Closed-walk bounds for the Γ-matrix Kitaev model on a bond-depleted dice lattice, K = (3, 1, 3)

Spins 3/2, each with five anticommuting Hermitian matrices Γ that square to 1, sit on an infinite dice lattice with 1/6 of its bonds removed. Its 2D cell has nine sites (A1 to A3, B1, B2, C, D1 to D3), and B1(1,0) is B1 shifted by (1,0) cells. Each cell's 15 bonds form three symmetry classes:
class 1, K₁ = 3: A1–B1, A1–B2, A2–B1(1,0), A2–B2(0,1), A3–B1(0,1), A3–B2(−1,1) (making a connected net)
class 2, K₂ = 1: A1–C, A2–C, A3–C (making three-arm stars)
class 3, K₃ = 3: A1–D1, A1–D2, A2–D1, A2–D3, A3–D2, A3–D3 (making hexagons)
A site uses a different Γ for each of its bonds in H = Σ K ΓᵢΓⱼ. Bound the ground-state energy per site, e, without assuming a flux sector.

Bounds are rounded outwards (lower ones down, upper ones up), and any percentage after “over” down. Gaps come from the printed bounds.

Kitaev's mapping turns H into free Majorana fermions with conserved bond signs uᵢⱼ = −uⱼᵢ = ±1. For the best signs, e = −⟨|ε|⟩/2, averaged over the eigenvalues ε of Mᵢⱼ = iKuᵢⱼ. Row sums show |ε| ≤ 13. The moments μₙ = ⟨εⁿ⟩ count closed walks, and odd loops cancel against their reverses. Let w₁, w₂, w₃, w₄, w₅, w₆, w₇ be the mean product of iu around these loops, from −1 (π flux) to 1:
w₁: A1–C–A2–D1, three squares a cell
w₂: A1–B1–A2(−1,0)–B2(−1,1)–A3–D2, three hexagons a cell
w₃: A1–D1–A2–D3–A3–D2, one hexagon a cell
w₄: A1–B1–A2(−1,0)–B2(−1,1)–A3–C, three hexagons a cell
w₅: A1–D1–A2–C–A3–D2, three hexagons a cell
w₆: A1–B2–A3(1,−1)–B1(1,0)–A2–D3–A3–D2, three octagons a cell
w₇: A1–B2–A3(1,−1)–B1(1,0)–A2–C–A3–D2, six octagons a cell
With ΣK² = 37 at A1, 27 at B1, 3 at C and 18 at D1,
  μ₂ = 74/3
  μ₄ = 1238 + 24w₁
  μ₆ = 71826 + 2700w₁ + 2916w₂ + 972w₃ + 324w₄ + 324w₅
  μ₈ = 4501134 + 245376w₁ + 501552w₂ + 143856w₃ + 56160w₄ + 48816w₅ + 34992w₆ + 7776w₇

Per cell, M maps the amplitudes of six B, C and D sites onto only three A sites, so 1/3 of the modes are zero in every sector. Leaving those out makes μ₀ = 2/3. Cauchy–Schwarz gives e ≥ −√(μ₀μ₂)/2 ≥ −2.0276. An even polynomial that touches t = |ε| from above at 5 and 8 uses more:
  334400 + 26601t² − 218t⁴ + t⁶ − 175760t = (t − 5)²(t − 8)²(209 + 26t + t²) ≥ 0.
Averaging gives 175760⟨|ε|⟩ ≤ 2043100/3 − 2532w₁ + 2916w₂ + 972w₃ + 324w₄ + 324w₅, which is at most 2064304/3, at w₁ = −1, w₂ = 1, w₃ = 1, w₄ = 1 and w₅ = 1. So e ≥ −129019/65910 > −1.9576.

For a trial sector, take u = 1 along each bond as listed, but −1 on A3–C, repeated in every cell. Then w₁ = −1/3, w₂ = 1, w₃ = 1, w₄ = −1/3, w₅ = −1/3, w₆ = 1 and w₇ = −1/3, and this sector has μ₄ = 1230 and μ₆ = 74598. Hölder's inequality gives e ≤ −√(μ₂³/μ₄)/2 ≤ −1.7465, and polynomials under |ε| of degree 8, 12 and 60 give −1.9105, −1.9368 and −1.9433. An uncertified band sum is −1.9433.

Any even polynomial above |ε| on [0, 13] bounds e from below once every loop is given its worst flux. A linear program picks one of each degree, and Sturm's theorem checks it. The last two columns describe the uncertified optimum, and like the gap they use the loop relations.
degree | loop types | e ≥ | with loop relations | relative gap to −1.9433 | touches at t | w₁, w₂, w₃, w₄
2 | 0 | −2.0276 | −2.0276 | 4.3% | 6.1 | –
4 | 1 | −1.9923 | −1.9923 | 2.5% | 5.8, 13.0 | −1
6 | 5 | −1.9568 | −1.9496 | 0.32% | 4.7, 8.3 | −0.46, 1, 0.61, −0.46
8 | 7 | −1.9567 | −1.9477 | 0.23% | 4.6, 8.1, 13.0 | −0.7, 1, −0.10, −0.7
10 | 16 | −1.9567 | −1.9442 | 0.046% | 4.2, 6.7, 8.9 | −0.33, 1, 1, −0.33
12 | 58 | −1.9557 | −1.9440 | 0.036% | 4.2, 6.6, 8.9, 13.0 | −0.33, 1, 1, −0.33
14 | 198 | −1.9557 | −1.9435 | 0.010% | 3.9, 5.7, 7.8, 9.2 | −0.33, 1, 1, −0.33
Loops of types 1 and 2 merge into one of type 4, whose sign is their product. That relation requires −w₁ + w₂ + w₄ ≤ 1. Without the relations, the optimum at degree 6 has w₁ = −1, w₂ = 1 and w₄ = 1, which makes the left side 3.

The best lower bound is the table's entry for degree 14 with loop relations, from a separate polynomial that isn't printed. So −1.9435 ≤ e ≤ −1.9433. At degree 14 with the loop relations, w₁ ≥ −0.27 would force e ≥ −1.9431, so over 63% of those squares have π flux; and w₂ ≤ 0.93 would force e ≥ −1.9431, so over 96% of those hexagons have zero flux. Only w₁, w₂ and w₃ were tested in this way.